Free energy of a mixed-spin Heisenberg cluster of seven sites

Quantum spins a, c of size 1/2 and b, d, e, f, g of size 3/2 have H = ΣJ S·S′ = a·b + a·d + a·e + b·c + c·f + c·g. With ħ and Boltzmann's constant 1, bound F = −T ln Z at T = 1.

Bounds are rounded outwards (lower ones down, upper ones up), and the gaps between them come from the printed numbers.

There are 2² × 4⁵ = 4096 states. With X = S(S + 1) = 3/4 and 15/4, the means mₙ of Hⁿ over them are m₁ = 0, m₂ = ΣJ²XX′/3 = (6×(3/4)×(15/4))/3 = 45/8 and, with no triangles, m₃ = −ΣJ³XX′/6 = −(6×(3/4)×(15/4))/6 = −45/16. Exact integer traces give the next ones as 285/4, −6495/64, 300855/256, −1389045/512.

Adding angular momenta, a·(b + d + e) ≥ −11/4 and c·(b + f + g) ≥ −11/4, so H ≥ −11/2. Parallel spins give the ceiling 9/2.

Z/4096 is the mean over the spectrum of φ(x) = exp(−x), whose derivatives alternate in sign. A Gauss, Radau or Lobatto rule replaces the spectrum by a few weighted nodes with the same first K moments. It fixes none, one or both of those two ends as nodes, and the others are the roots of an orthogonal polynomial. By Hermite's remainder it overestimates Z if it has a node at −11/2, and otherwise underestimates it.
K = 2: Radau gives (45/287) φ(−11/2) + (242/287) φ(45/44) ≈ 38.37 + 0.30, so F ≥ −11.973.
   Radau gives (18/23) φ(−5/4) + (5/23) φ(9/2) ≈ 2.732 + 0.002, so F ≤ −9.323.
K = 3: Lobatto gives (135/1456) φ(−11/2) + 0.7688 φ(−5/34) + (175/1264) φ(9/2) ≈ 22.69 + 0.89 + 0.002, so F ≥ −11.479.
   Gauss, from the roots of 8x² + 4x − 45, gives 0.4476 φ((−1 − √91)/4) + 0.5524 φ((−1 + √91)/4) ≈ 6.240 + 0.065, so F ≤ −10.159.
K = 4: Radau, from the roots of 2100x² − 2536x − 8145, gives 0.05290 φ(−11/2) + 0.54174 φ(−1.4561) + 0.4054 φ(2.664) ≈ 12.944 + 2.324 + 0.028, so F ≥ −11.046.
   Radau, from the roots of 180x² + 416x − 605, gives 0.30016 φ(−3.3227) + 0.6169 φ(1.012) + (815/9824) φ(9/2) ≈ 8.325 + 0.224 + 0.001, so F ≤ −10.463.
K = 5: Lobatto, from the roots of 2784x² + 1146x − 10135, gives 0.038724 φ(−11/2) + 0.41457 φ(−2.125) + 0.49028 φ(1.713) + 0.056430 φ(9/2) ≈ 9.48 + 3.47 + 0.09 + 0.0006, so F ≥ −10.886.
   Gauss, from the roots of 1956x³ + 2562x² − 23495x − 8910, gives 0.173510 φ(−4.01747) + 0.5357 φ(−0.3686) + 0.2908 φ(3.076) ≈ 9.640 + 0.774 + 0.013, so F ≤ −10.662.
K = 6: Radau, from the roots of x³ − 0.43897x² − 9.8999x + 2.2276, gives 0.024835 φ(−11/2) + 0.24741 φ(−3.0484) + 0.4883 φ(0.2239) + 0.2395 φ(3.263) ≈ 6.077 + 5.216 + 0.390 + 0.009, so F ≥ −10.777.
   Radau, from the roots of x³ + 2.8006x² − 8.5664x − 9.5660, gives 0.13409 φ(−4.280) + 0.47414 φ(−0.9283) + 0.35793 φ(2.408) + 0.033844 φ(9/2) ≈ 9.69 + 1.20 + 0.03 + 0.0004, so F ≤ −10.708.

Twenty traces took 10 s. Gaps are relative to −T ln 4096 − F, which is 2.42 at the last row's midpoint, and K = 11 is skipped.
K | F ≥ | F ≤ | gap
6 | −10.777 | −10.708 | 2.9%
7 | −10.747 | −10.727 | 0.83%
8 | −10.7385 | −10.7332 | 0.22%
9 | −10.7365 | −10.7352 | 0.054%
10 | −10.73597 | −10.73568 | 0.012%
12 | −10.735832 | −10.735820 | 0.00050%
13 | −10.7358263 | −10.7358244 | 7.9×10⁻⁵%
For the lower bound at K = 6, the bond-by-bond floor −15/2 gives −10.874, and the floor −5.48 from a certified diagonalization gives −10.776.

Lieb's coherent-state bounds put Z/4096 between those of classical spins of lengths S and S + 1. On this tree they are products of sinh(u)/u over bonds, where u is |J|/T times the two lengths. The shorter spins have u = 3/4 (×6) and the longer ones 15/4 (×6), so −18.73 ≤ F ≤ −8.87.

The susceptibility has χT = tr M²e^(−H/T)/Z, with M = ΣSᶻ. The same rules bound that trace, on the spectrum weighted by M², and it is divided by the opposite bound on Z. The mean of M² over all states is ΣX/3 = 27/4, that of M²H is (2/9)ΣJXX′ = 15/4, and higher powers of H give 1465/32, 1815/64, 42025/64, −37805/256. With K = 12:
T | F ≥ | F ≤ | χT ≥ | χT ≤
4 | −33.987 | −33.986 | 6.088 | 6.089
2 | −18.028 | −18.027 | 6.010 | 6.011
1 | −10.736 | −10.735 | 6.976 | 6.977
1/2 | −7.618 | −7.614 | 9.48 | 9.57
1/4 | −6.37 | −6.30 | 10.60 | 15.47